The saturation field of a Heisenberg magnet on the infinite simple cubic lattice

Site i has spin sᵢ and spin vector Sᵢ (ħ = 1), for which its name also stands. Letters name the sites of a cell, subscripts give the cell's coordinates, and H is the sum of h over all translations. When −BΣᵢ Sᵢᶻ is added, the fully polarized state is a ground state exactly when B ≥ B*. Enclose B* for
  (a) h = a₀₀₀·a₁₀₀ + a₀₀₀·a₀₁₀ + 2a₀₀₀·a₀₀₁, with all spins 3/2
  (b) h = a₀₀₀·a₁₀₀ + a₀₀₀·a₀₁₀ + a₀₀₀·a₀₀₁, with all spins 1/2
  (c) h = a₀₀₀·a₁₀₀ + a₀₀₀·a₀₁₀ + 2a₀₀₀·a₀₀₁, with all spins 1/2
  (d) h = a₀₀₀·a₁₀₀ + a₀₀₀·a₀₁₀ + 2a₀₀₀·a₀₀₁, with all spins 1

(a) Put nᵢ = sᵢ − Sᵢᶻ ≥ 0 and let J be the couplings. Counted from the polarized state, the energy is Σ Jnᵢnⱼ + Σ (B − Σⱼ Jsⱼ)nᵢ plus the transverse exchange. With |A|² = A†A, that exchange is the cross part of W/2, where
  W = |a₀₀₀⁺ + a₁₀₀⁺|² + |a₀₀₀⁺ + a₀₁₀⁺|² + 2|a₀₀₀⁺ + a₀₀₁⁺|² + translates.
The rest of W is Σ κᵢSᵢ⁻Sᵢ⁺, and Sᵢ⁻Sᵢ⁺ = nᵢ(2sᵢ + 1 − nᵢ) ≤ 2sᵢnᵢ. Both W and Σ Jnᵢnⱼ are nonnegative and can be dropped. So no number of flips lowers the energy once B ≥ Σⱼ Jsⱼ + κᵢsᵢ at every site:
site | Σⱼ Jsⱼ | κᵢ | field
a | 12 | 1 + 1 + 1 + 1 + 2 + 2 = 8 | 24
So B* ≤ 24.

One magnon, made by Σ uᵢSᵢ⁻, lowers the energy if B < Σ Jsᵢsⱼ(uᵢ − uⱼ)²/Σ sᵢuᵢ². With u = (1), changing sign from cell to cell along x, y and z,
  B* ≥ [9·2²]/[(3/2)·1²] = 24. The bounds meet, so B* = 24.

(b) Now
  W = |a₀₀₀⁺ + a₁₀₀⁺|² + |a₀₀₀⁺ + a₀₁₀⁺|² + |a₀₀₀⁺ + a₀₀₁⁺|² + translates.
It is enough that B reach these fields:
site | Σⱼ Jsⱼ | κᵢ | field
a | 3 | 1 + 1 + 1 + 1 + 1 + 1 = 6 | 6
So B* ≤ 6.

With u = (1), changing sign from cell to cell along x, y and z,
  B* ≥ [(3/4)·2²]/[(1/2)·1²] = 6. The bounds meet, so B* = 6.

(c) Now
  W = |a₀₀₀⁺ + a₁₀₀⁺|² + |a₀₀₀⁺ + a₀₁₀⁺|² + 2|a₀₀₀⁺ + a₀₀₁⁺|² + translates.
It is enough that B reach these fields:
site | Σⱼ Jsⱼ | κᵢ | field
a | 4 | 1 + 1 + 1 + 1 + 2 + 2 = 8 | 8
So B* ≤ 8.

With u = (1), changing sign from cell to cell along x, y and z,
  B* ≥ [2²]/[(1/2)·1²] = 8. The bounds meet, so B* = 8.

(d) Now
  W = |a₀₀₀⁺ + a₁₀₀⁺|² + |a₀₀₀⁺ + a₀₁₀⁺|² + 2|a₀₀₀⁺ + a₀₀₁⁺|² + translates.
It is enough that B reach these fields:
site | Σⱼ Jsⱼ | κᵢ | field
a | 8 | 1 + 1 + 1 + 1 + 2 + 2 = 8 | 16
So B* ≤ 16.

With u = (1), changing sign from cell to cell along x, y and z,
  B* ≥ [4·2²]/[1²] = 16. The bounds meet, so B* = 16.